Weighted Anderson clusters for a spin-½ Heisenberg strip with four sites, one square, four pentagons and one pendant spin per cell

Each cell n ∈ ℤ has spins aₙ, bₙ, cₙ and dₙ of length ½ (ħ = 1), and

H = Σₙ [aₙ·bₙ + aₙ·dₙ + bₙ·cₙ + bₙ·aₙ₊₁ + dₙ·bₙ₊₁ + dₙ·dₙ₊₁].

Bound the ground-state energy per cell, e, by sharing each coupling among its copies in a finite cluster, equally and then optimally.

Gaps come from the printed, rounded bounds.

If the translates of K add up to H, then e is at least K's lowest level. All bounds are verified and rounded outwards. On the consecutive sites d₁, a₂, b₂, c₂, d₂, a₃ (written d₁…a₃), equal shares give

K = a₂·b₂ + a₂·d₂ + b₂·c₂ + b₂·a₃ + d₁·b₂ + d₁·d₂.

The sectors of K begin at −2 for total spin 0 (5 multiplets), −2.430 for 1 (9), −1.118 for 2 (5) and 1.5 for 3 (1). The lowest is a root of 4λ³ + 8λ² − 5λ − 2. So e ≥ −2.430.

On d₁…b₃, equal shares give

K = (1/2) (a₂·b₂ + a₃·b₃ + d₁·b₂ + d₂·b₃) + a₂·d₂ + b₂·c₂ + b₂·a₃ + d₁·d₂.

The sectors of K begin at −2.3802 for total spin ½ (14 multiplets), −2.137 for 3/2 (14), −0.544 for 5/2 (6) and 1.5 for 7/2 (1). So e ≥ −2.381.

The lowest multiplet has ⟨a₂·b₂⟩ = −0.19 and ⟨a₃·b₃⟩ = −0.65; ⟨d₁·b₂⟩ = −0.19 and ⟨d₂·b₃⟩ = −0.02. To first order, moving part of a positive coupling to a copy with a higher mean raises the level. Optimizing and rounding gives

K = 0.75 a₂·b₂ + 0.25 a₃·b₃ + a₂·d₂ + b₂·c₂ + b₂·a₃ + 0.4 d₁·b₂ + 0.6 d₂·b₃ + d₁·d₂.

The sectors of K begin at −2.2631 for total spin ½, −2.248 for 3/2, −0.639 for 5/2 and 1.5 for 7/2. So e ≥ −2.264. This cluster's −2.257 in the table below uses the shares before rounding.

Matrix-product states of bond dimension χ give e ≤ −1.538 (χ = 2), −1.825 (χ = 4), −1.882 (χ = 8), −1.903 (χ = 16), −1.905 (χ = 32) and −1.906 (χ = 48). For 12 of the 28 clusters tried, picked by their results, the table has the lower bound with equal shares, that level's total spin, and the bound with optimized shares. A gap is the distance to −1.906 as a fraction of |e| ≈ 1.906.

cluster | spins | states | equal shares | total spin | gap | optimized | gap | time
d₁…a₃ | 6 | 64 | −2.430 | 1 | 27% | −2.430 | 27% | 0.02 s
d₁…b₃ | 7 | 128 | −2.381 | ½ | 25% | −2.257 | 18% | 0.05 s
c₁…b₃ | 8 | 256 | −2.381 | degenerate | 25% | −2.257 | 18% | 0.05 s
d₁…d₃ | 9 | 512 | −2.116 | ½ | 11% | −2.047 | 7.4% | 0.1 s
a₁…b₃ | 10 | 1024 | −2.211 | 0 | 16% | −2.137 | 12% | 0.2 s
b₁…c₃ | 10 | 1024 | −2.348 | 1 | 23% | −2.247 | 18% | 0.2 s
c₁…d₃ | 10 | 1024 | −2.116 | degenerate | 11% | −2.047 | 7.4% | 0.2 s
d₁…a₄ | 10 | 1024 | −2.158 | 0 | 13% | −2.037 | 6.9% | 0.2 s
d₁…b₄ | 11 | 2048 | −2.169 | ½ | 14% | −2.016 | 5.8% | 0.3 s
a₁…d₃ | 12 | 4096 | −2.083 | 0 | 9.3% | −1.997 | 4.8% | 0.5 s
d₁…d₄ | 13 | 8192 | −2.061 | ½ | 8.1% | −1.972 | 3.5% | 1 s
d₁…a₅ | 14 | 16384 | −2.070 | 0 | 8.6% | −1.971 | 3.4% | 5 s

So −1.971 ≤ e ≤ −1.906. The lower bound comes from the row d₁…a₅, whose shares are listed below. Optimized, d₁…d₃ already beats the −2.061 of 13 spins with equal shares. The cluster b₁…c₃, which cuts a₁·b₁, a₁·d₁, d₀·b₁, d₀·d₁ on the left and a₃·d₃, b₃·a₄, d₂·d₃ on the right, leaves an optimized gap of 0.341, which is 2.6 times the 0.131 of d₁…a₄, which cuts a₁·d₁, b₁·a₂, d₀·d₁ on the left and a₄·b₄, a₄·d₄, d₃·b₄, d₃·d₄ on the right.

On d₁…a₅, the rounded shares below, listed from left to right, prove e ≥ −1.971. At the optimum, some state of the lowest level gives all copies of a term one mean. The means are uncertified.

term | copies' means at equal shares | new shares | common mean at the optimum | trial state
aₙ·bₙ | −0.37, −0.16, −0.28 | 0.38, 0.52, 0.1 | −0.232 | −0.221
aₙ·dₙ | −0.45, −0.53, −0.57 | 0.28, 0.59, 0.13 | −0.481 | −0.534
bₙ·cₙ | −0.41, −0.63, −0.42 | 0.39, 0.47, 0.14 | −0.525 | −0.579
bₙ·aₙ₊₁ | −0.16, −0.12, −0.42 | 0.54, 0.42, 0.04 | −0.208 | −0.134
dₙ·bₙ₊₁ | −0.37, −0.22, −0.26 | 0.24, 0.41, 0.35 | −0.285 | −0.253
dₙ·dₙ₊₁ | −0.45, −0.09, −0.28 | 0.1, 0.54, 0.36 | −0.240 | −0.185

Periodic rings have the uncertified energies per cell −1.9319 for 3 cells (inside [−1.971, −1.906]) and −1.9027 for 4 (above).

With coupling J on dₙ·dₙ₊₁, the cluster d₁…b₃ has these rounded best shares. The upper bounds use χ ≤ 16.

J | equal-share bound | shares of aₙ·bₙ | dₙ·bₙ₊₁ | e ≥ | e ≤
0.25 | −2.142 | 0.75, 0.25 | 0.45, 0.55 | −2.005 | −1.816
0.5 | −2.189 | 0.75, 0.25 | 0.4, 0.6 | −2.050 | −1.834
1.5 | −2.663 | 0.8, 0.2 | 0.3, 0.7 | −2.551 | −2.016
2 | −2.989 | 0.8, 0.2 | 0.3, 0.7 | −2.876 | −2.202